Temple and Schur bounds for Ni₄ as a square with coupled diagonals

All 4 sites are Ni²⁺ (s = 1). H = Σ J Sᵢ·Sⱼ over 6 bonds (model values, cm⁻¹):
J = 10 on 2–4
J = 8 on 1–3
J = 5 on 1–4, 3–4
J = 4 on 1–2
J = 3 on 2–3
Bound E(S), the lowest energy of total spin S, and find the ground state's spin.

Bounds are rounded outwards (lower ones down, upper ones up), and the squared elements w and the terms of Schur's sum are rounded up. Errors and differences come from the printed numbers.

With S(…) summing spins, H is H₀ = 8 S₁·S₃ + 10 S₂·S₄ + 4 S(1,3)·S(2,4) plus V = S₁·S₄ − S₂·S₃ + S₃·S₄. If S(1,3) and S(2,4) have spins a and b, H₀ has Kambe's levels ε = 2 a(a+1) + 3 b(b+1) + 2 S(S+1) − 36. Piece by piece,
  S₄·S(1,3) ≥ −1×(2 + 1) = −3
  −S₂·S₃ ≥ −1×1 = −1
So V ≥ −3 − 1 = −4.

By Weyl, a sector's nth level is at least its nth ε − 4; ρ is this bound for n = 2. Its first Kambe state has ⟨H⟩ = η ≥ E, where each bond of V adds J × projection factors × the dot product of the groups it joins. V's squared elements w to other states follow from 6j symbols, and only nonzero ones are listed. Temple gives E ≥ η − Σw/(ρ − η) if η < ρ. The Schur complement gives E ≥ L if L < ρ and Σ w/(ε − 4 − L) ≤ η − L.

S = 0, 3 multiplets: (a, b) = (0, 0) at ε = −36, (1, 1) at −26, (2, 2) at −6.
  η = −36 + 0 + 0 + 0 = −36, and ρ = −30.
  To (1, 1) at −26: w = (1 − 1 − 1)²×4/3 < 1.334
  Temple: E ≥ −36 − 1.334/6 ≥ −36.223.
  Schur: L = −36.215 works, as 1.334/6.215 ≤ 0.2147 ≤ 0.215.

S = 1, 6 multiplets: (a, b) = (1, 0) at ε = −28, (0, 1) at −26, (1, 1) at −22, (2, 1) at −14, …
  η = −28 + 0 + 0 + 0 = −28, and ρ = −30.
  To (0, 1) at −26: w = (1 − 1 − 1)²×4/9 < 0.4445
  To (1, 1) at −22: w = (1 + 1 + 1)²×1/3 = 3
  To (2, 1) at −14: w = (1 − 1 − 1)²×5/9 < 0.5556
  Temple fails, as η ≥ ρ.
  Schur: L = −30.289 works, as 0.4445/0.289 + 3/4.289 + 0.5556/12.289 ≤ 1.5381 + 0.6995 + 0.0453 = 2.2829 ≤ 2.289.

Diagonalization certifies −36.138543 ≤ E(0) ≤ −36.138542. Errors from that upper end, relative to η − E ≈ −36 + 36.138542 = 0.138542, with Schur and Ritz keeping the lowest Kambe states exactly:
  Weyl: ≥ −40 (2787%)
  Temple: ≥ −36.223 (61%)
  1 state: ≥ −36.215 (55%), ≤ −36 (100%)
  2 states: ≥ −36.138563 (0.015%), ≤ −36.13833 (0.15%)

For other spins Weyl gives E(2) ≥ −18 from (1, 1), E(3) ≥ 2 from (2, 1), E(4) ≥ 30 from (2, 2). So S = 0 is lowest, by between −30.289 + 36.138542 = 5.849542 and −28 + 36.138543 = 8.138543 cm⁻¹.